Sharing out the kinetic energy in H₄³⁺ as a piece of the face-centred cubic lattice

Nuclei 1–4, each of charge 1, are fixed at (0,0,0), (0,1,1), (1,1,2) and (2,2,2), in units of 2.5/√2. An electron in ℝ³, at distances r₁, …, r₄ from them, has H = −½Δ − 1/r₁ − 1/r₂ − 1/r₃ − 1/r₄ in atomic units. How well do fragments of fewer than 4 nuclei bound its ground energy E from below?

Bounds are rounded outwards (lower ones down, upper ones up). Gaps, and the percentages of them closed, come from the printed bounds.

The point group C₂ makes the sites within {1,4} and {2,3} equivalent. The distances are
site | to 1 | to 2 | to 3 | to 4
1 | 0 | 2.5 | 4.33 | 6.12
2 | 2.5 | 0 | 2.5 | 4.33

If H is an average of Hamiltonians with charges on fewer sites, E is at least the average of their ground energies, since H's ground state is a trial state for each of these fragments. If each fragment's weight is shared among its images under C₂, it's enough to match the total charges 2 on {1,4} and 2 on {2,3}. Single atoms do best with charge 4 each and the weights 1/2 and 1/2, which gives E ≥ −8. For more sites, a search with linear programs picks weights, and charges in steps of 0.25. Pairs are certified in spheroidal coordinates, larger fragments by Birman–Schwinger.

With nearest-neighbour pairs:
−½Δ − 2/r₁ − 2/r₂ (sites 2.5 apart) ≥ −2.898, weight 1
Its images average to H, so E ≥ −2.898.

With all pairs:
−½Δ − 2/r₁ − 2/r₃ (sites 4.33 apart) ≥ −2.469, weight 1
Its images average to H, so E ≥ −2.469.

With triples:
−½Δ − 1.5/r₁ − 1.25/r₂ − 1.5/r₃ (sites 2.5, 4.33, 2.5 apart) ≥ −2.136, weight 9/17
−½Δ − 1/r₁ − 1/r₂ − 1.25/r₄ (sites 2.5, 6.12, 4.33 apart) ≥ −1.255, weight 3/17
−½Δ − 1.25/r₁ − 1.25/r₂ − 1.5/r₄ ≥ −1.708, weight 5/17
The charges add up: (9/17)(1.5) + (3/17)(2.25) + (5/17)(2.75) = 2 on {1,4}; (9/17)(2.75) + (3/17)(1) + (5/17)(1.25) = 2 on {2,3}. So E ≥ −(9/17)(2.136) − (3/17)(1.255) − (5/17)(1.708) ≥ −1.855.

All 4 nuclei together, with 12 Sturmian shells each, give −1.6394 ≤ E ≤ −1.6324 in 3.1 s. Gaps are measured from −1.6324.
fragments | site sets tried | lower | gap/(−E) | previous gap closed | added time
atoms | 2 | −8 | 390% | – | –
nearest-neighbour pairs | 2 | −2.898 | 78% | 80% | 80 ms
all pairs | 4 | −2.469 | 51% | 34% | 0.2 s
triples | 2 | −1.855 | 14% | 73% | 13 s

By weight, the chosen pairs are 4.33 apart, against 3.71 over all 6 pairs. Searching again without one pair and its equivalents takes −2.469 to −2.613 for {1,3}. The pair bound lets each fragment choose its own state, with these uncertified moments:
state | ⟨−½Δ⟩ | ⟨1/r⟩ at 1,4 | ⟨1/r⟩ at 2,3
{1,3}, charges 2, 2 | 1.97 | 1.11 | 1.11
all 4 | 0.51 | 0.349 | 0.726
On average they pay 1.97 of kinetic energy for 4.44 of attraction, where the real state pays 0.51 for 2.1.

The nuclei repel by at least 1.825, so the −1.855 from triples, unlike the atoms' bound, puts this geometry above −0.5, the energy of hydrogen and 3 distant bare nuclei.